The transverse-field Ising model on a 7-site fragment of the triangular lattice, at Γ = 1.5

With Pauli matrices on 7 sites, H = C − Γ Σ Xᵢ and C = Σ J ZᵢZⱼ over 8 bonds:
J = 1 on 1–2, 2–3, 3–4, 3–5, 4–5, 5–6, 5–7, 6–7
Bound the lowest energy E₀.

Bounds are rounded outwards (lower ones down, upper ones up), and the values g(b) are rounded down before they are summed. Errors come from the printed bounds.

C is least, −4, in 18 configurations, such as {2,5} down, which frustrates 3–4, 6–7. So −4 − 7×1.5 = −14.5 ≤ E₀ ≤ −10.5, the energy with every X = 1. Give each site half of its bonds' energy, of size at most ½Σ|J|. Xᵢ anticommutes with that, so E₀ ≥ −√(1.5² + 0.5²) − 4×√(1.5² + 1²) − √(1.5² + 1.5²) − √(1.5² + 2²) ≥ −13.414. That ignores frustration. Sharing out only 0.7C, and bounding the rest by C's minimum, E₀ ≥ −0.3×4 − √(1.5² + 0.35²) − 4×√(1.5² + 0.7²) − √(1.5² + 1.05²) − √(1.5² + 1.4²) ≥ −13.245.

No off-diagonal element is positive, so E₀ ≥ min Hψ/ψ over configurations, for any ψ > 0 (Barta). Take ψ = r^(C/2) with r = 0.763. If flipping site i raises C by 2bᵢ, then Hψ/ψ = Σ g(bᵢ) with g(b) = −b/2 − 1.5×0.763ᵇ, which is at least −2.509 at b = 4, −2.167 at 3, −1.874 at 2, −1.645 at 1, −1.5 at 0, −1.466 at −1, −1.577 at −2, −1.877 at −3, −2.426 at −4. The worst configuration at each value of C:
C | configurations | down spins of the worst | Hψ/ψ
−4 | 18 | {2,5} | g(4) + g(2) + 2g(1) + 3g(0) ≥ −12.173
−2 | 36 | {1,5} | g(4) + g(1) + 4g(0) + g(−1) ≥ −11.62
0 | 30 | {1,3} | g(3) + g(2) + g(1) + g(0) + 3g(−2) ≥ −11.917
2 | 24 | {1,6} | g(2) + g(1) + 2g(0) + 2g(−2) + g(−3) ≥ −11.55
4 | 14 | {2} | g(2) + g(1) + g(−1) + 3g(−2) + g(−4) ≥ −12.142
6 | 4 | {1} | g(1) + g(0) + 3g(−2) + g(−3) + g(−4) ≥ −12.179
8 | 2 | {} | g(−1) + 4g(−2) + g(−3) + g(−4) ≥ −12.077
So Barta's bound is E₀ ≥ −12.179.

The eigenvector certifies −11.56772 ≤ E₀ ≤ −11.56771. It has mean X ≈ 0.92, and weight ≈ 0.38 on the 18 minima of C. Optimized Barta and Rayleigh bounds, with sizes counted after symmetry, and errors from that upper end relative to the 1.06771 that it gains below −10.5:
  log ψ ∝ C (1 parameter): −12.172 (57%) and −11.550 (1.7%)
  a weight per bond (7 parameters): −11.911 (32%) and −11.555 (1.2%)
  + ZᵢZⱼ at distance 2 (12 parameters): −11.644 (7.1%) and −11.56704 (0.063%)
  + all ZᵢZⱼ (16 parameters): −11.621 (5.0%) and −11.56750 (0.020%)
  + any function of each bᵢ (19 parameters): −11.584 (1.5%) and −11.56768 (<0.01%)
Minimizing ⟨H⟩ subject only to ⟨O†O⟩ ≥ 0 needs no enumeration. It gives −11.629 (5.7%; 54 moments) with O spanned by 1 and single Paulis, −11.629 (5.7%; 96 moments) with bond ZZ too and −11.56777 (<0.01%; 420 moments) with all bond strings.

The two simple lower bounds at other fields, each retuned, with wC shared out among the sites and the rest bounded by C's minimum:
Γ | w | anticommutation ≥ | r | Barta ≥ | E₀ ≤
0.25 | 0.1 | −5.55 | 0.48 | −5.07 | −4.75
1 | 0.45 | −10.17 | 0.697 | −9.12 | −8.45
3 | 1 | −22.66 | 0.8592 | −22.01 | −21.59
10 | 1 | −70.53 | 0.9524 | −70.35 | −70.19